Choosing moments to bound the energy of a C₁₀H₁₀ hydrocarbon with one pentagon in the Pariser–Parr–Pople model

The molecule is C₁₀H₁₀, with the SMILES C=CC1=CC=C(C=C)C1=C. Its 10 carbons, numbered in that order, have one π orbital each, and the 10 bonds are 1–2–…–8, 9–10, 3–9 and 6–9. The Hamiltonian is H = −Σ tᵢⱼhᵢⱼ + U Σ nᵢ↑nᵢ↓ + Σ Vᵢⱼ(nᵢ − 1)(nⱼ − 1), where hᵢⱼ = Σσ (c†ᵢσ cⱼσ + h.c.) hops along a bond. The hopping tᵢⱼ is 2.2 eV on 2–3, 3–9, 4–5, 6–7 and 6–9, and 2.6 eV on the other bonds, with U = 11.26 eV. The geometry is idealized as flat, with bonds of 1.4 Å, regular rings, radial bonds from the rings and 120° angles in the chains; 1–2–3–9 and 9–6–7–8 are trans. The last sum has each pair of atoms once. At r Å apart, Vᵢⱼ is Ohno's form U/√(1 + (Ur/14.4)²) rounded to 0.01 eV, which at the shortest distances gives 7.59 eV at 1.40 Å, 5.54 eV at 2.265 Å and 5.25 eV at 2.425 Å.

E₀ is the lowest energy of this finite lattice model with 10 π electrons. Which of 10 families of constraints raise a lower bound on it most cheaply?

Bounds are rounded outwards (lower ones down, upper ones up), and in the table of candidates, shares between 1.5% and 2% are rounded down. Unless stated otherwise, gaps and percentages come from the printed numbers.

The Hückel levels are −5.480, −3.709, −2.600, −2.390, −1.096, 0.702, 2.487, 2.600, 4.518 and 4.968 eV, so 10 free electrons close a shell below a gap of 1.798 eV, at a total of −30.55 eV. With the interaction, the best determinant found gives E₀ ≤ −20.395 eV, and a Lanczos vector of spin 0 over 63,504 determinants gives E₀ ≤ −21.948 eV. Their difference, 1.553 eV, serves as the correlation energy.

A ground state makes the matrix ⟨A†B⟩ positive semidefinite for A, B in any list of operators, and has ⟨A†(Σnᵢ − 10)⟩ = 0, so the least ⟨H⟩ under these conditions is a lower bound. The first list has 1, cᵢσ, nᵢ, nᵢ↑nᵢ↓, cᵢ↑cᵢ↓, the spins Sᵢ and their adjoints. Averaging over spin rotations and the symmetry (1↔8, 2↔7, 3↔6, 4↔5) leaves 183 unknown moments, and the bound is −30.326 eV. No state has the optimal moments found. They make atom 2 empty, single and double with probabilities p₀ = 0.000, p₁ = 0.999 and p₂ = 0.001, for which Cauchy–Schwarz limits √(⟨h₁₂⟩² + ⟨h₂₃⟩²) to √(8p₁)(√p₀ + √p₂) = 0.09, yet they have √(1.808² + 0.804²) = 1.98.

At atom 3 the equations of motion are
  [c₃↑, H] = −2.2c₂↑ − 2.6c₄↑ − 2.2c₉↑ + 11.26n₃↓c₃↑ + φc₃↑,
  [n₃↓c₃↑, H] = 11.26n₃↓c₃↑ + φn₃↓c₃↑ − 2.2(n₃↓c₂↑ − S⁻₃c₂↓ + c†₂↓c₃↑c₃↓) − 2.6(n₃↓c₄↑ − S⁻₃c₄↓ + c†₄↓c₃↑c₃↓) − 2.2(n₃↓c₉↑ − S⁻₃c₉↓ + c†₉↓c₃↑c₃↓),
where φ = 7.59(n₂ − 1) + 7.59(n₄ − 1) + 7.59(n₉ − 1) + 5.54(n₅ − 1) + … is the potential of the other atoms.
They suggest some of these 10 candidates, each taken together with adjoints, spin-rotated images and i ↔ j:
- Hubbard operators: nᵢ↓cᵢ↑ on the 10 atoms
- hops: Σσ c†ᵢσ cⱼσ on the 10 bonds
- spin-flip hops: c†ᵢ↑cⱼ↓ on the 10 bonds
- spin-dressed electrons: Sᶻᵢcⱼ↑ + S⁻ᵢcⱼ↓ on the 10 bonds
- pair-dressed holes: c†ⱼ↓cᵢ↑cᵢ↓ on the 10 bonds
- exchange operators: Sᵢ·Sⱼ on the 10 bonds
- distant spin dressings: Sᶻᵢcₖ↑ + S⁻ᵢcₖ↓ on the 13 pairs i, k two bonds apart
- distant pairs: cᵢσ cₖσ′ on the 13 pairs i, k two bonds apart
- two-site density matrices: ρ ⪰ 0 on the 10 bonds
- stationarity conditions: ⟨[H, A†B]⟩ = 0, true of any eigenstate, for A and B of the form cᵢ↑ or nᵢ↓cᵢ↑

Each round tries every candidate left. The table gives the share of the remaining gap that it closes, and in brackets the moments that it adds. Of those that close at least 2% and a third of the round's largest share, the best per added moment is kept. A row ends when its family is kept. We stop after six rounds. Figures for sets whose bounds aren't printed use unrounded values.

candidate | round 1 | round 2 | round 3 | round 4 | round 5 | round 6
Hubbard operators | 59% (71) | 41% (54)
hops | 52% (142) | 37% (131) | 38% (131)
spin-flip hops | 15% (101) | 8% (90) | 0% (90) | 40% (83)
spin-dressed electrons | 0% (185) | 31% (168) | 19% (248) | 49% (248) | 28% (228)
pair-dressed holes | 41% (173) | 17% (162) | 3% (242) | 10% (235) | 10% (228) | 24% (362)
exchange operators | 0% (107) | 0% (107) | 0% (107) | <0.1% (166) | 0.1% (153) | 1% (140)
distant spin dressings | 0% (274) | 2% (274) | 5% (349) | 27% (346) | 14% (318) | 9% (494)
distant pairs | 1% (150) | 1% (150) | 0% (137) | 10% (118) | 1.7% (106) | 1% (106)
two-site density matrices | 33% (17)
stationarity conditions | 0% (88) | 0% (88) | 0% (88) | 0.1% (83) | 0.1% (83) | 0.2% (83)

round | added | moments | largest block | seconds for the kept set | E₀ ≥ | gap/correlation energy
1 | two-site density matrices | 200 | 12 | 0.2 | −27.545 | 360%
2 | Hubbard operators | 254 | 12 | 0.2 | −25.237 | 212%
3 | hops | 385 | 23 | 0.4 | −23.977 | 131%
4 | spin-flip hops | 468 | 23 | 0.5 | −23.160 | 78%
5 | spin-dressed electrons | 696 | 23 | 0.8 | −22.823 | 56%
6 | pair-dressed holes | 1058 | 34 | 1.9 | −22.617 | 43%

The spin-dressed electrons work together with the two-site density matrices: they raise the bound by under 0.001 eV in round 1, but by 1.759 eV in round 2. Once the Hubbard operators are in, the gain from pair-dressed holes falls from 0.938 eV to 0.108 eV. Leaving one family out of the final set multiplies its gap by 1.06 (two-site density matrices), 1.12 (Hubbard operators), 3.8 (hops), 1.10 (spin-flip hops), 1.63 (spin-dressed electrons) and 1.31 (pair-dressed holes).

Here are some uncertified moments of the optima found, beside the symmetry-averaged trial state's. Spin correlations are left out where the energy needn't fix them yet.

moment | round 1 | round 2 | round 6 | trial state
⟨n₁⟩ | 1.006 | 1.010 | 1.007 | 1.006
⟨n₂⟩ | 0.989 | 0.997 | 0.999 | 0.999
⟨n₃⟩ | 1.013 | 1.024 | 1.030 | 1.036
⟨n₄⟩ | 0.996 | 1.005 | 1.004 | 1.003
⟨n₉⟩ | 1.013 | 0.997 | 0.987 | 0.982
⟨n₁₀⟩ | 0.978 | 0.932 | 0.932 | 0.929
⟨n₁↑n₁↓⟩ | 0.100 | 0.166 | 0.165 | 0.170
⟨n₂↑n₂↓⟩ | 0.092 | 0.189 | 0.182 | 0.183
⟨n₃↑n₃↓⟩ | 0.072 | 0.208 | 0.210 | 0.215
⟨n₄↑n₄↓⟩ | 0.058 | 0.191 | 0.186 | 0.188
⟨n₉↑n₉↓⟩ | 0.114 | 0.192 | 0.193 | 0.185
⟨n₁₀↑n₁₀↓⟩ | 0.094 | 0.125 | 0.126 | 0.130
⟨h₁₂⟩ | 1.575 | 1.721 | 1.722 | 1.776
⟨h₂₃⟩ | 1.077 | 0.837 | 0.727 | 0.644
⟨h₃₄⟩ | 1.297 | 1.437 | 1.463 | 1.577
⟨h₃₉⟩ | 0.794 | 0.720 | 0.736 | 0.589
⟨h₄₅⟩ | 1.129 | 0.983 | 0.889 | 0.754
⟨h₉,₁₀⟩ | 1.618 | 1.626 | 1.587 | 1.698
⟨S₁·S₂⟩ | – | – | −0.426 | −0.443
⟨S₂·S₃⟩ | – | – | −0.096 | −0.065
⟨S₃·S₄⟩ | – | – | −0.315 | −0.343
⟨S₃·S₉⟩ | – | – | −0.080 | −0.045
⟨S₄·S₅⟩ | – | – | −0.135 | −0.082
⟨S₉·S₁₀⟩ | – | – | −0.366 | −0.408

With the multipliers checked in interval arithmetic, the families kept give −22.617 ≤ E₀ ≤ −21.948 eV.